Quantum bond vibrations in an acyclic C₁₃H₁₅⁺ skeleton

In a Su–Schrieffer–Heeger model without Coulomb terms, 12 π electrons in all, each of spin ½, move on 13 carbon atoms, bonded along 1–2–3–4–5–6–7, 3–12–13, 4–10–11, 5–8–9. The one-electron matrix h has −t on each of the 12 bonds, and each t is the coordinate of its own untruncated oscillator, with the potential (t − 1)²/κ and the quantum ω. In units of an unstrained bond's hopping, κ = 0.4 and ω = 0.05. Enclose the ground energy E, counted from the free oscillators' zero-point energy.

Bounds are rounded outwards (lower ones down, upper ones up), and both terms of a bond's energy are rounded so as to lower it. The tables' gaps come from the printed numbers.

At t = 1, det(x + h) = x(x − 1)²(x + 1)²(x² − 3)(x⁶ − 7x⁴ + 10x² − 2). The occupied Hückel levels are −2.264, −1.732, −1.279, −1.000, −1.000, −0.488, which before rounding give −15.527. A Lewis structure that doubles 2–3, 4–5, 6–7, 8–9, 10–11, 12–13, at t = 1.4, gives E ≤ −6·2.4 = −14.4.

At any geometry the electrons' energy is at least −tr|X| − μ, with X = h − μ, and tr|X| ≤ tr(A + XA⁻¹X)/2 for every matrix A > 0. That is quadratic in the t's, so H lies above a set of softened harmonic oscillators. For μ = 0 and a diagonal A, each atom adds −A/2. A bond gains −ct², with c the mean of 1/A on its two atoms, and its ground energy is −c/(1 − κc) + (ω/2)(√(1 − κc) − 1).
A = 1.8, as in McClelland's bound, gives E ≥ −13·0.9 − 12(0.7143 + 0.003) = −20.3076. Better, take A = 1.4 on the five atoms with one bond, 1.8 on the five atoms with two bonds and 2.2 on the three atoms with three bonds:
five bonds of type 1–2: c = 40/63, 1 − κc = 47/63, energy −0.8511 − 0.0035
five bonds of type 2–3: c = 50/99, 1 − κc = 79/99, energy −0.633 − 0.0027
two bonds of type 3–3: c = 5/11, 1 − κc = 9/11, energy −0.5556 − 0.0024
So E ≥ −(5·1.4 + 5·1.8 + 3·2.2)/2 − 5·0.8546 − 5·0.6357 − 2·0.558 = −19.8675.

From above, relaxing the bonds to t = 1 + κp, with p the bond order, moves the levels to −2.76, −2.15, −1.65, −1.35, −1.35, −0.70, at an elastic cost of 2.204. From the unrounded levels, that determinant gives E ≤ −17.713, and mixing in states with one phonon and one electron–hole pair gives E ≤ −17.726 (20 ms). The unrounded levels' HOMO–LUMO gap goes from 0.488 to 0.702. The tables give upper minus lower bound relative to the upper bound's gain over Hückel, here 2.199. The choice A = |X|, with μ at the Fermi level, makes the inequality exact at one geometry. At the relaxed one its diagonal is 1.23, 1.71, 1.84, 1.87, 1.84, 1.71, 1.23, 1.71, 1.23, 1.71, 1.25, 1.71, 1.23. The first two rows are worked above, and each later bound is a separate certificate with a full matrix A.
A | E ≥ | gap
a number | −20.3076 | 117%
by number of bonds | −19.8675 | 97%
|X| with every t ≈ 1.26 | −17.930 | 9.3%
|X| at the relaxed geometry | −17.778 | 2.4%
optimized (10 ms) | −17.777 | 2.3%

At the relaxed geometry the comparison potential touches the true one and is convex, so for classical nuclei that geometry is the global minimum (to 10⁻⁶ in energy). The optimized A leaves frequencies of 0.70, 0.71, 0.71, 0.71, 0.73, 0.75, 0.81, 0.86, 0.86, 0.87, 0.88, 0.89 times ω. Against the determinant it loses 0.064, 1.2% of that in the potential's minimum and 98.8% in zero-point energy, while the phonon admixture gains 0.013. Uncertified:
bonds | Hückel p | relaxed t | mean t in the lower bound
1–2, 6–7, 8–9, 12–13 | 0.85 | 1.35 | 1.35
2–3, 3–12, 5–6, 5–8 | 0.48 | 1.18 | 1.18
3–4, 4–5 | 0.55 | 1.23 | 1.23
4–10 | 0.44 | 1.16 | 1.16
10–11 | 0.89 | 1.37 | 1.36

one change | range of relaxed t | E ≥, relaxed A | E ≥, optimized A | E ≤ | gap
ω = 0.03 | as above | −17.753 | −17.752 | −17.721 | 1.4%
ω = 0.3 | as above | −18.098 | −18.074 | −17.780 | 13%
ω = 0.5 | as above | −18.355 | −18.295 | −17.815 | 21%
ω = 1 | as above | −18.995 | −18.808 | −17.883 | 39%
κ = 0.1 | 1.04 to 1.09 | −16.089 | −16.089 | −16.074 | 2.7%
κ = 0.2 | 1.08 to 1.18 | −16.651 | −16.651 | −16.623 | 2.6%
κ = 0.3 | 1.12 to 1.27 | −17.214 | −17.213 | −17.173 | 2.4%
κ = 1.2 | 1.38 to 2.14 | unstable | −22.331 | −22.202 | 1.9%
κ = 1.5 | 1.44 to 2.43 | unstable | −24.067 | −23.902 | 2.0%